Eight impenetrable particles of unequal masses

Point particles of masses 4, 6, 1, 6, 2, 4, 6 and 4 keep that order in a hard box of length 1. H = −Σ(1/mᵢ)∂ᵢ², and ψ vanishes at every contact, so this is a billiard in an 8-simplex. Bound its ground energy E, in units of π².

Bounds are rounded outwards (lower ones down, upper ones up). Percentages come from the printed bounds.

Equal masses m are free fermions with E = 204/m, and adding mass lowers E, so 34 ≤ E ≤ 204.

Let s₀, …, s₈ be the gaps. Their product φ is positive, and its local energy Hφ/φ, whose minimum is a lower bound (Barta), is 1/(2s₀s₁) + 1/(3s₁s₂) + 2/(s₂s₃) + 1/(3s₃s₄) + 1/(s₄s₅) + 1/(2s₅s₆) + 1/(3s₆s₇) + 1/(2s₇s₈). Apply AM–GM with the weights (5, 2, 8, 2, 6, 3, 3, 5)/34. The resulting monomial is least at s = (5, 7, 10, 10, 8, 9, 6, 8, 5)/68, so π²E ≥ 8×34³/(5¹⁰·6⁶·7⁷·8²⁴·9⁹·10²⁰·12¹³·18³·20¹⁰)^(1/34), or E ≥ 39.99.

Dropping the kinetic energy of every (k + 1)-th particle turns it into a wall that may stand anywhere. A block between walls costs e/length², and by Hölder the blocks together cost at least (Σ∛e)³. Unequal blocks are triangles and tetrahedra, certified by finite elements. Their e and all cube roots are rounded down.

k | frozen particles | blocks' masses and e | cost
1 | 1, 3, 5, 7 | (6) 1/6; (6) 1/6; (4) 1/4; (4) 1/4 | (0.550 + 0.550 + 0.629 + 0.629)³ ≥ 13.11
1 | 2, 4, 6, 8 | (4) 1/4; (1) 1; (2) 1/2; (6) 1/6 | (0.629 + 1 + 0.793 + 0.550)³ ≥ 26.25
2 | 1, 4, 7 | (6, 1) 2.475; (2, 4) 1.821; (4) 1/4 | (1.352 + 1.221 + 0.629)³ ≥ 32.82
2 | 2, 5, 8 | (4) 1/4; (1, 6) 2.475; (4, 6) 1.031 | (0.629 + 1.352 + 1.010)³ ≥ 26.75
2 | 3, 6 | (4, 6) 1.031; (6, 2) 1.555; (6, 4) 1.031 | (1.010 + 1.158 + 1.010)³ ≥ 32.09
3 | 1, 5 | (6, 1, 6) 4.941; (4, 6, 4) 3.132 | (1.703 + 1.463)³ ≥ 31.73
3 | 2, 6 | (4) 1/4; (1, 6, 2) 7.398; (6, 4) 1.031 | (0.629 + 1.948 + 1.010)³ ≥ 46.15
3 | 3, 7 | (4, 6) 1.031; (6, 2, 4) 3.962; (4) 1/4 | (1.010 + 1.582 + 0.629)³ ≥ 33.41
3 | 4, 8 | (4, 6, 1) 5.857; (2, 4, 6) 4.058 | (1.802 + 1.595)³ ≥ 39.20

Each particle moves in k of its k + 1 rows, so E ≥ 13.11 + 26.25 ≥ 39.36, E ≥ (32.82 + 26.75 + 32.09)/2 ≥ 45.83 and E ≥ (31.73 + 46.15 + 33.41 + 39.20)/3 ≥ 50.16. From above, try Πsᵃ, with a power a for each gap.

gap | adjacent Σ1/m | a | Σ(1/m)/(2a − 1) | mean s
s₀ | 1/4 | 1 | 1/4 | 3/33.5 = 0.090
s₁ | 1/4 + 1/6 = 5/12 | 5/4 | 5/18 | 3.5/33.5 = 0.104
s₂ | 1/6 + 1 = 7/6 | 7/4 | 7/15 | 4.5/33.5 = 0.134
s₃ | 1 + 1/6 = 7/6 | 7/4 | 7/15 | 4.5/33.5 = 0.134
s₄ | 1/6 + 1/2 = 2/3 | 3/2 | 1/3 | 4/33.5 = 0.119
s₅ | 1/2 + 1/4 = 3/4 | 3/2 | 3/8 | 4/33.5 = 0.119
s₆ | 1/4 + 1/6 = 5/12 | 5/4 | 5/18 | 3.5/33.5 = 0.104
s₇ | 1/6 + 1/4 = 5/12 | 5/4 | 5/18 | 3.5/33.5 = 0.104
s₈ | 1/4 | 1 | 1/4 | 3/33.5 = 0.090

With Σ(2a + 1) = 33.5 and the fourth column's sum, Dirichlet's integral gives π²E ≤ 32.5×31.5×(119/40)/4. A polynomial factor improves on it:

degree | terms | E ≤ | excess over 50.16 | time
0 | 1 | 77.15 | 54% | 6 ms
1 | 9 | 76.63 | 53% | 8 ms
2 | 45 | 69.48 | 39% | 10 ms
3 | 165 | 67.74 | 35% | 60 ms

So 50.16 ≤ E ≤ 67.74, where the lower bound is that of k = 3. The last trial state has the mean gaps (0.086, 0.101, 0.142, 0.142, 0.119, 0.123, 0.102, 0.100, 0.085).